Thermal correlation of the spin-½ XY ferromagnet on the square–hexagon–dodecagon lattice at T = 5

The infinite square–hexagon–dodecagon lattice has sites A to L in each cell (x,y). The bonds are A–B, A–C, A–L(0,−1), B–D, B–K(1,−1), C–D, C–E, D–F, E–G, E–H, F–I, F–J, G–J(−1,0), G–K, H–I, H–K, I–L, J–L and their translates, where a bare letter means cell 0. Each site has Pauli matrices X, Y, Z, and H is the sum of −XᵢXⱼ − YᵢYⱼ over bonds. Bound ⟨X₁X₂⟩, where spin 1 is on A and spin 2 is on B, in any equilibrium state at temperature T = 5 that has all of H's symmetries.

Bounds are rounded outwards (lower ones down, upper ones up), unless marked "about". Gaps come from the printed numbers.

In equilibrium no local operator a can lower the free energy, which gives the energy–entropy balance ⟨a†[H,a]⟩/T ≥ ⟨a†a⟩ ln(⟨a†a⟩/⟨aa†⟩). The right side is convex, and so at least its tangent (1 + t)⟨a†a⟩ − c⟨aa†⟩ whenever c ≥ eᵗ.

Number the nearby sites 3 = C, 4 = L(0,−1), 5 = D, 6 = K(1,−1). Then [H, X₁] = 2iZ₁Y₂ + 2iZ₁Y₃ + 2iZ₁Y₄ and [H, Z₁] = 2iY₁X₂ − 2iX₁Y₂ + 2iY₁X₃ − 2iX₁Y₃ + 2iY₁X₄ − 2iX₁Y₄, and so on. Symmetry, with complex conjugation, reduces the averages needed below to m₁ = ⟨X₁X₂⟩, m₂ = ⟨Z₁Z₂⟩, m₃ = ⟨X₁X₃⟩, m₄ = ⟨X₁X₄⟩, m₅ = ⟨X₂X₃⟩ and m₆ = ⟨X₂X₄⟩. Each inequality is scaled to whole numbers.

For a lower bound:
a = Z₂ − iX₁Y₂ + iY₁X₂ − Z₁ has ⟨a†a⟩ = 4 − 8m₁ − 4m₂, ⟨aa†⟩ = 4 + 8m₁ − 4m₂ and ⟨a†[H,a]⟩ = −16 + 32m₁ + 16m₂ + 16m₃ + 16m₄ − 16m₅ − 16m₆, and with t = 1, c = 11/4 gives −1 + 222m₁ + m₂ + 16m₃ + 16m₄ − 16m₅ − 16m₆ ≥ 0.
The positive operator (1 + X₂X₄)(1 − X₁X₄) gives 1 − m₁ − m₄ + m₆ ≥ 0.
The positive operator (1 + X₂X₃)(1 − X₁X₃) gives 1 − m₁ − m₃ + m₅ ≥ 0.
Added with weights 1, 15, 15, these make 29 + 192m₁ + m₂ + m₃ + m₄ − m₅ − m₆ ≥ 0. As no m exceeds 1 in size, m₁ ≥ −17/96, about −0.177.

For an upper bound:
a = X₂ + X₁ + iY₁Z₂ + iZ₁Y₂ has ⟨a†a⟩ = 4 + 8m₁ − 4m₂, ⟨aa†⟩ = 4 + 4m₂ and ⟨a†[H,a]⟩ = 8 + 16m₁ − 8m₂ + 16m₃ + 16m₄ + 16m₅ + 16m₆, and with t = 3/2, c = 9/2 gives 12 − 21m₁ + 33m₂ + 4m₃ + 4m₄ + 4m₅ + 4m₆ ≥ 0.
a = Z₂ + iX₁Y₂ − iY₁X₂ − Z₁ has ⟨a†a⟩ = 4 + 8m₁ − 4m₂, ⟨aa†⟩ = 4 − 8m₁ − 4m₂ and ⟨a†[H,a]⟩ = 16 + 32m₁ − 16m₂ + 16m₃ + 16m₄ + 16m₅ + 16m₆, and with t = 2, c = 15/2 gives 53 − 194m₁ − 53m₂ + 8m₃ + 8m₄ + 8m₅ + 8m₆ ≥ 0.
Added with weights 3, 2, these make 142 − 451m₁ − 7m₂ + 28m₃ + 28m₄ + 28m₅ + 28m₆ ≥ 0. As no m exceeds 1 in size, m₁ ≤ 261/451, about 0.579.

Imposing this for every a on k connected sites, at 12 equally spaced t up to ±1.1, with stationarity and positive density matrices on k + 1 sites, is a semidefinite program. Gaps are relative to a 14-site cluster's uncertified 0.19.
k | shapes of k sites | unknown averages | m₁ ≥ | m₁ ≤ | gap | time
1 | 1 | 6 | −1.000 | 1.000 | 1053% | 0.06 s
2 | 3 | 12 | −0.013 | 0.391 | 213% | 0.2 s
3 | 3 | 110 | 0.063 | 0.317 | 134% | 2 s

At k = 3, the range is [−0.874, 0.874] without the balance inequalities, [−0.003, 0.758] with only the negative t, [0.054, 0.318] with only the positive t, and [0.061, 0.339] with four t up to ±0.9. Leaving out stationarity changes neither end by as much as 0.001. At other temperatures, with the t spaced to suit, it is [0.043, 0.056] at T = 20, [0.068, 0.127] at T = 10, [−0.030, 0.644] at T = 5/2 and [−0.186, 0.838] at T = 5/4.